Consistent marginals for the spin-1 XXZ chain with single-ion anisotropy and a field along x

Each site n ∈ ℤ has a spin Sₙ of length 1 (ħ = 1), and

H = Σₙ [SˣₙSˣₙ₊₁ + SʸₙSʸₙ₊₁ + 0.25 SᶻₙSᶻₙ₊₁ + 2 (Sᶻₙ)² − 0.5 Sˣₙ].

Bound the ground-state energy per site, e, by requiring a cluster's density matrix to look translation invariant.

Gaps and percentages come from the printed, rounded numbers, unless stated otherwise.

On S₁S₂S₃, sharing each term equally among its copies gives

K = (1/2) (Sˣ₁Sˣ₂ + Sʸ₁Sʸ₂ + Sˣ₂Sˣ₃ + Sʸ₂Sʸ₃) + (1/8) (Sᶻ₁Sᶻ₂ + Sᶻ₂Sᶻ₃) + (2/3) [(Sᶻ₁)² + (Sᶻ₂)² + (Sᶻ₃)²] − (1/6) (Sˣ₁ + Sˣ₂ + Sˣ₃),

whose translates add up to H. The lowest of the 27 levels of K is −0.67974. So e ≥ −0.6798 (bounds are verified and rounded outwards). Averaged over translations, the true state has the same reduced density matrix (marginal) on S₁S₂ and S₂S₃, and minimizing ⟨K⟩ under that condition raises the bound to −0.5930. To see what matters, each row below requires one more operator to have the same mean on all its copies in the cluster. Each was picked for its gain and simplicity, from up to 13 tried at that step.

operator | copies' means in the previous optimal density matrix | e ≥ | part of the full gain so far
Sˣₙ | 0.44, −0.34, 0.44 | −0.6488 | 36%
(Sᶻₙ)² | 0.17, 0.27, 0.17 | −0.5939 | 99%

The multipliers of these conditions add terms that cancel between translates. Rounded, they give the certificate

K′ = 0.5 (Sˣ₁Sˣ₂ + Sʸ₁Sʸ₂) + 0.5 (Sˣ₂Sˣ₃ + Sʸ₂Sʸ₃) + 0.125 Sᶻ₁Sᶻ₂ + 0.125 Sᶻ₂Sᶻ₃ + 0.2 (Sᶻ₁)² + 1.6 (Sᶻ₂)² + 0.2 (Sᶻ₃)² − 0.1 Sˣ₁ − 0.3 Sˣ₂ − 0.1 Sˣ₃.

The lowest of the 27 levels of K′ is −0.5968. So e ≥ −0.5968. The last row's −0.5939 uses the multipliers before rounding, and the full −0.5930 uses all the conditions, in separate certificates.

On S₁…S₄, equal shares give −0.6041, and equal marginals on S₁S₂S₃ and S₂S₃S₄ give −0.5370.

operator | copies' means in the previous optimal density matrix | e ≥ | part of the full gain so far | lost if only this row is dropped (from unrounded values)
(Sᶻₙ)² | 0.16, 0.24, 0.24, 0.16 | −0.5742 | 45% | 90%
SᶻₙSᶻₙ₊₁ | −0.122, −0.056, −0.122 | −0.5601 | 66% | 34%
Sˣₙ | 0.37, −0.02, −0.02, 0.37 | −0.5375 | 99% | 34%

Rounded, the multipliers of these conditions give

K″ = 0.34 (Sˣ₁Sˣ₂ + Sʸ₁Sʸ₂) + 0.32 (Sˣ₂Sˣ₃ + Sʸ₂Sʸ₃) + 0.34 (Sˣ₃Sˣ₄ + Sʸ₃Sʸ₄) − 0.2 Sᶻ₁Sᶻ₂ + 0.65 Sᶻ₂Sᶻ₃ − 0.2 Sᶻ₃Sᶻ₄ + 0.06 (Sᶻ₁)² + 0.94 (Sᶻ₂)² + 0.94 (Sᶻ₃)² + 0.06 (Sᶻ₄)² − 0.06 Sˣ₁ − 0.2 Sˣ₂ − 0.18 Sˣ₃ − 0.06 Sˣ₄.

The lowest of the 81 levels of K″ is −0.54003. So e ≥ −0.5401. The last row's −0.5375 uses the multipliers before rounding, and the full −0.5370 uses all the conditions, in separate certificates.

Matrix-product states of bond dimension χ give e ≤ −0.402 (χ = 2), −0.486 (χ = 4) and −0.487 (χ = 8 to 32). The best product state found has −0.281, so the correlation energy is about 0.206. The table's three lower bounds impose no condition, equal means for the terms of H, and equal marginals. The gap from the third to −0.487 is given relative to the correlation energy.

cluster | states | no condition | terms of H | marginals | gap | time
S₁S₂ | 9 | −0.801 | −0.801 | −0.801 | 152% | 0.3 s
S₁S₂S₃ | 27 | −0.6798 | −0.5939 | −0.5930 | 51% | 0.03 s
S₁…S₄ | 81 | −0.6041 | −0.5372 | −0.5370 | 24% | 0.1 s

Hence −0.5370 ≤ e ≤ −0.487. The lower bound comes from the marginals on S₁…S₄, by a separate certificate that is not printed. On S₁…S₄, operators outside H close 0.4% of the gap left at −0.5372.

uncertified mean | optimum on 3 spins | on 4 | trial state
SˣₙSˣₙ₊₁ + SʸₙSʸₙ₊₁ | −0.962 | −0.894 | −0.790
SᶻₙSᶻₙ₊₁ | −0.106 | −0.090 | −0.076
(Sᶻₙ)² | 0.216 | 0.209 | 0.183
Sˣₙ | 0.072 | 0.078 | 0.091

The optimum has entropy under 0.01 bits on S₁S₂S₃ but 0.96 on S₁S₂, a drop that no translation-invariant state can have. On S₁…S₄ the drop is 0.94 bits.

With coefficient g on O = Sˣₙ, equal marginals within S₁…S₄ and freshly optimized trial states with χ ≤ 16 give:

g | e ≥ | e ≤ | product state | gap | ⟨O⟩ at the optimum | in the trial state
−0.25 | −0.523 | −0.470 | −0.258 | 25% | 0.038 | 0.045
−0.5 | −0.5370 | −0.487 | −0.281 | 24% | 0.078 | 0.091
−0.75 | −0.563 | −0.516 | −0.320 | 24% | 0.123 | 0.141
−1 | −0.600 | −0.558 | −0.375 | 23% | 0.175 | 0.195
−1.5 | −0.717 | −0.686 | −0.531 | 20% | 0.298 | 0.318